Two electrons in an oblate quantum dot

Two electrons in a trap with frequencies 1, 1 and 3 have the relative Hamiltonian H = p² + ¼[x² + y² + 9z²] + λ/r on ℝ³, in oscillator units, with λ = 2. E₁ ≤ E₂ ≤ … are its singlet levels that are odd in z, with angular momentum 3 about that axis.

Bounds, including ρ, are rounded outwards (lower ones down, upper ones up). Gaps come from the printed numbers.

At λ = 0, the levels 3(i + ½) + (j + 1), with i odd and j = 3, 5, …, begin with 8.5 at (1, 3), 10.5 at (1, 5), 12.5 at (1, 7), 14.5 at (1, 9), 14.5 at (3, 3) and 16.5 at (1, 11). The tangent 2/r ≥ 3/3.1 − r²/3.1³ takes 0.1343 off each squared trap frequency, leaving modes 2.9775 and 0.9304. So E₁ ≥ 9.155 from 0.9677 + 1.5 × 2.9775 + 4 × 0.9304 and E₂ ≥ 11.016 from 0.9677 + 1.5 × 2.9775 + 6 × 0.9304.

Trial functions are rᵏ Y(l, m = 3) exp(−0.425r²), with θ the angle from the z axis and |l| ≤ k ≤ D. H sends rᵏ to [l(l + 1) − k(k + 1)]rᵏ⁻² + λrᵏ⁻¹ + (1.7k + 2.55)rᵏ + (−0.4725 + 2 cos²θ)rᵏ⁺², and between l = 4, 6 and 8, cos²θ has diagonal 3/11, 13/33, 25/57 and couplings √(48/1573) and √(88/1989).

Levels rise with λ, and if Eₙ₊₁ ≥ ρ, a state with mean η < ρ and variance σ² proves Eₙ ≥ η − σ²/(ρ − η). So start from E₆ ≥ 16.5, and raise λ while the Ritz value of E₅ (D = 28) stays under that.
λ | Ritz values just below η | η − σ²/(ρ − η) | from here on
2 | 9.21, 11.16, 13.12, 15.09 | 15.1614 − (1.7×10⁻⁵)/(16.5 − 15.1614) | E₅ ≥ 15.161
2 | 9.21, 11.16, 13.12 | 15.09029 − 0.00108/(15.161 − 15.09029) | E₄ ≥ 15.075

At λ = 2, take ρ = 15.075. On the lowest three Ritz vectors, each negative eigenvalue μ of H − ρ against (H − ρ)² gives one of Lehmann's lower bounds ρ + 1/μ, from E₃ down. E₁'s gap is relative to its Coulomb shift 0.710.
D | functions | E₃ | E₂ | E₁ | σ² for E₁ | gap | time
6 | 4 | [10.05, 17.69] | [8.63, 13.33] | ≤ 9.610 | 2.4 | – | 8 ms
8 | 9 | [11.42, 15.36] | [9.15, 11.93] | ≤ 9.312 | 0.91 | – | 9 ms
12 | 25 | [11.89, 13.52] | [10.64, 11.24] | [9.196, 9.214] | 0.065 | 2.5% | 10 ms
16 | 49 | [12.85, 13.17] | [11.145, 11.165] | [9.20920, 9.20959] | 0.0021 | 0.055% | 30 ms
24 | 121 | [13.12189, 13.12282] | [11.161038, 11.161053] | [9.20950070, 9.20950083] | 7.0×10⁻⁷ | 1.8×10⁻⁵% | 80 ms
32 | 225 | [13.12275491, 13.12275545] | [11.161051270, 11.161051275] | [9.209500807, 9.209500808] | 1.1×10⁻¹⁰ | 1.4×10⁻⁷% | 0.17 s
For E₁ alone, ρ = 11.016 would have served too. E₁'s trial state has weights 0.6952, 0.2407, 0.0532, 0.0093, 0.0014, 0.0002 in l = 4, 6, 8, 10, 12, 14, and under 0.0001 in each other l.